Is there a gap in a qutrit chain with the moves 01 ↔ 11 and 02 ↔ 22?

Each site of an infinite chain has the states |0⟩, |1⟩, |2⟩, and H = Σhᵢ, where hᵢ acts on 2 consecutive sites as P₁ + P₂ + P₃, with orthogonal projectors on
P₁: 3|01⟩ − |11⟩
P₂: |02⟩ − |22⟩
P₃: |12⟩
Bound Δ, the infimum of the positive spectrum over all finite defects and domain walls between zero-energy states.

All bounds are rounded outwards (lower ones down, upper ones up). The percentage width comes from the printed bounds, as does the percentage after “at least”, which is rounded down.

Up to period 3, the repeating pattern on which no term acts is 0.

Upper bounds. H maps a finite defect in such patterns only to other shapes and positions of it, and any positive level among these is at least Δ. A search of hundreds of defects for low levels gave this example:
- …000 2 000… reaches more than 1000 shapes. Keeping 3, 10, 40, 200, 1000 of them, always adding the narrowest neighbour (widths up to 3, 5, 7, 9, 11), and minimizing ⟨H²⟩/⟨H⟩, which ignores zero modes, gives Δ ≤ 0.260, 0.125, 0.0785, 0.0580, 0.0494.

On 3 sites, h₁+h₂ splits the strings on which it acts into connected classes:
001 011 101 111: [[9,−3,0,0], [−3,10,0,−3], [0,0,9,−3], [0,−3,−3,2]]/10, characteristic polynomial x(x − 1)(10x² − 20x + 9), eigenvalues 0, (10 − √10)/10, 1, (10 + √10)/10
002 022 202 222: [[1,−1,0,0], [−1,2,0,−1], [0,0,1,−1], [0,−1,−1,2]]/2, characteristic polynomial x(x − 1)(2x² − 4x + 1), eigenvalues 0, (2 − √2)/2, 1, (2 + √2)/2
010 110 (and 3 more with this spectrum): [[9,−3], [−3,1]]/10, eigenvalues 0, 1
012 112: [[19,−3], [−3,11]]/10, eigenvalues 1, 2
102 122: [[1,−1], [−1,3]]/2, characteristic polynomial 2x² − 4x + 1, eigenvalues (2 − √2)/2, (2 + √2)/2
120 (and 2 more with this spectrum): 1

Lower bounds. Let εₘ be the least nonzero level of m consecutive terms with open ends. Terms more than 1 apart commute, so their products are ≥ 0, and ‖h‖ ≤ 1. Squaring the block and adding its translates, as Knabe did, then gives Δ ≥ (mεₘ − 1)/(m − 1), which no length below makes positive. More flexibly, a semidefinite program makes Σᵢⱼhᵢhⱼ/(m − |i − j|) − γΣhᵢ/m + Y⊗1 − 1⊗Y ≥ 0 on the block, where Y acts on the excited states of m − 1 terms, within each class of strings that they connect. Over all translates Y cancels and only distant products are missing, so H² ≥ γH and Δ ≥ γ.
m | largest matrix | εₘ ≥ | in the class of | unknowns in Y | γ | seconds
2 | 4 | 0.2928 | 002 | 3 | fails (≈ −0.41) | 0.02
3 | 8 | 0.1453 | 0002 | 25 | fails (≈ −0.035) | 0.04
4 | 16 | 0.1002 | 00002 | 149 | 0.00418 | 0.3
5 | 32 | 0.0781 | 000002 | 791 | 0.0202 | 0.9
6 | 64 | 0.0659 | 0000002 | 4015 | 0.0268 | 17
7 | 128 | 0.0582 | 00000002 | – | not run | 0.6
8 | 256 | 0.0530 | 000000002 | – | not run | 2

What mattered at m = 5. Each version of that inequality is limited by a worst block state (uncertified), whose products at distance 0, 1, … add up to about the best γ, in units of its energy. With Y = 0 it has 10, 26, 28, 26, 10% of its energy on successive terms (averaged over degenerate states), whereas Y forces equal shares.
version | % of its energy in the leading parts of h | products by distance | γ
Y = 0 | P₂: 95, P₃: 5 | 1.000, −1.231, 0.109, 0.007, 0.001 | none
no products beyond distance 1 | P₂: 100 | 1.000, −1.176 | none
full | P₂: 100 | 1.0000, −1.0866, 0.0945, 0.0101, 0.0022 | 0.0202

So 0.0268 ≤ Δ ≤ 0.0494, a width of 46% of the upper bound. The level ε₈ exceeds Δ by at least 7.2%.